Ground state of 24 particles with the Yukawa repulsion exp(−r)/r on a prolate spheroid

24 identical classical particles lie on the spheroid ρ² + (z/3)² = 1 (ρ is the distance from the z axis). Each of the 276 pairs adds v = exp(−r)/r, with r the straight-line distance. Enclose the lowest energy E₀ over all configurations.

Bounds are rounded outwards (lower ones down, upper ones up). Gaps come from the printed bounds.

The tangent in r² at r = 4.33 gives v ≥ 0.011145 − 0.00043226r² (rounded outwards). All points lie in a ball of squared radius 9, so Σ_pairs r² ≤ 5184, and E₀ ≥ 0.8. A regular 24-gon at ρ = 1 has the distances 0.261, 0.518, 0.765, 1, 1.218, 1.414, 1.587, 1.732, 1.848, 1.932, 1.983, 2. Unrounded, they give v = 2.95, 1.15, 0.608, 0.368, 0.243, 0.172, 0.129, 0.102, 0.0853, 0.0750, 0.0694, 0.0677, so E₀ ≤ 144.

The best of 600 numerical descents (point group C2), with its particles grouped by place on the meridian, and with distances and energies from the unrounded positions:
particles | ρ | z | azimuths φ (°) | nearest r | Σv within
1 | 0.054 | 2.996 | 188 | 0.847 | 0
3 | 0.58 to 0.68 | 2.2 to 2.44 | 0 135 251 | 0.85 to 1.03 | 0.89
1 | 0.835 | 1.651 | 59 | 1.073 | 0
2 | 0.88 to 0.89 | 1.37 to 1.4 | 189 327 | 1.13 to 1.15 | 0.12
2 | 0.951 | 0.92 to 0.94 | 116 258 | 1.11 to 1.13 | 0.09
1 | 0.98 | 0.597 | 28 | 1.17 | 0
2 | 0.999 | 0.15 to 0.18 | 170 316 | 1.11 to 1.19 | 0.08
2 | 0.999 | −0.18 to −0.15 | 87 233 | 1.11 to 1.19 | 0.08
1 | 0.98 | −0.597 | 15 | 1.17 | 0
2 | 0.951 | −0.94 to −0.92 | 145 287 | 1.11 to 1.13 | 0.09
2 | 0.88 to 0.89 | −1.4 to −1.37 | 76 214 | 1.13 to 1.15 | 0.12
1 | 0.835 | −1.651 | 344 | 1.073 | 0
3 | 0.58 to 0.68 | −2.44 to −2.2 | 43 152 268 | 0.85 to 1.03 | 0.89
1 | 0.054 | −2.996 | 215 | 0.847 | 0
Pairs between rows add 23.24. The total, verified and rounded up, gives E₀ ≤ 25.60.

Let K(x, x′) = Σ_m K_m(s, s′) cos m(φ − φ′), s being the place on the meridian. If each K_m is a positive semidefinite form in a few functions of s, then Σ_ij K, with i = j included, is a sum of squares. Subtracting it and sharing the one-body terms among the pairs gives E₀ ≥ 276 min [v − 2K(x, x′) + W(x) + W(x′)] with W = −K(x, x)/23. With functions adapted to the trial configuration above, a semidefinite program picks K at sampled positions, and the minimum is then bounded rigorously on small cells that cover all positions. Its dual, the relaxed optimum, is a pair distribution that no configuration need have. The table gives its (uncertified) particle count and mean z in zones cut midway between the rows above, omitting zones with under 0.01 and merging neighbours whose means nearly coincide. Gaps are relative to 24a|v′(a)| = 15.0, with a = 1.11 the median nearest distance.
functions for m = 0, 1, … | relaxed optimum | lower bound | gap | seconds
6 3 1 | 2.63 at 2.98, 1.06 at 2.33, 1.74 at 1.69, 1.29 at 1.46, 1.33 at 0.98, 3.74 at 0.61, 0.19 at 0.22, 0.34 at −0.29, 3.64 at −0.61, 1.3 at −0.97, 1.2 at −1.45, 1.88 at −1.71, 1.07 at −2.33, 2.59 at −2.98 | 18.21 | 49% | 7.2
8 6 3 1 | 1.85 at 3, 2.44 at 2.12, 1.33 at 1.62, 2.08 at 1.32, 0.48 at 0.78, 2.94 at 0.52, 0.94 at 0.25, 3.8 at −0.47, 0.53 at −0.78, 1.94 at −1.34, 1.4 at −1.61, 2.39 at −2.12, 1.88 at −2.99 | 22.94 | 18% | 7.5
11 9 7 4 2 | 1.25 at 3, 3.38 at 2.18, 0.35 at 1.73, 1.41 at 1.35, 2.58 at 1.01, 1.17 at 0.57, 1.93 at 0.15, 1.8 at −0.16, 1.28 at −0.58, 2.47 at −1.02, 1.4 at −1.35, 0.31 at −1.7, 3.43 at −2.17, 1.24 at −3 | 25.17 | 2.9% | 9.5
13 12 12 10 7 5 2 | 1.08 at 3, 3.03 at 2.27, 1.27 at 1.64, 1.4 at 1.35, 2.28 at 0.95, 0.82 at 0.57, 2.2 at 0.19, 2.06 at −0.21, 0.85 at −0.59, 2.19 at −0.95, 1.39 at −1.34, 1.33 at −1.63, 3.02 at −2.27, 1.08 at −3 | 25.42 | 1.2% | 20
13 12 12 12 11 8 6 3 | 1.07 at 3, 2.99 at 2.27, 1.22 at 1.67, 1.54 at 1.34, 2.31 at 0.95, 0.64 at 0.6, 2.37 at 0.18, 2.06 at −0.2, 0.62 at −0.59, 2.38 at −0.95, 1.43 at −1.33, 1.29 at −1.66, 3 at −2.27, 1.08 at −3 | 25.42 | 1.2% | 17

Of the best kernel's gap of 0.18 (with shares from unrounded values), 16% is the trial's Σ_ij K, led by m = 2 (7%) and m = 0 (3%). Passing from sampled positions to whole cells loses 36%, and the rest is pairs above the minimum.

The number n of particles with |z| < 3 cos(11π/32) ≈ 1.414 is 14 in the trial and 12.60 in the best kernel's relaxed optimum. Adding up the table's zones by their means would give 13.35, but the cut runs through a zone. Once n is fixed, pairs with two, one or no particles there can have separate minima. For n = 14 a new kernel gives 91 × 0.09217 + 140 × 0.09212 + 45 × 0.09203 ≥ 25.42. One more kernel is made for n = 0 to 13 together and one for n = 15 to 24 together (45 s in all), and each n takes the best bound from any kernel, the earlier ones included:
n | E, at least
0 to 10 | 25.43
11 to 14 | 25.42
15 | 25.43
16 to 17 | 25.44
18 | 25.45
19 | 25.46
20 to 21 | 25.47
22 to 23 | 25.48
24 | 25.49
No value of n is ruled out. In all, 25.42 ≤ E₀ ≤ 25.60, a gap of 1.2% against the tangent's 165%.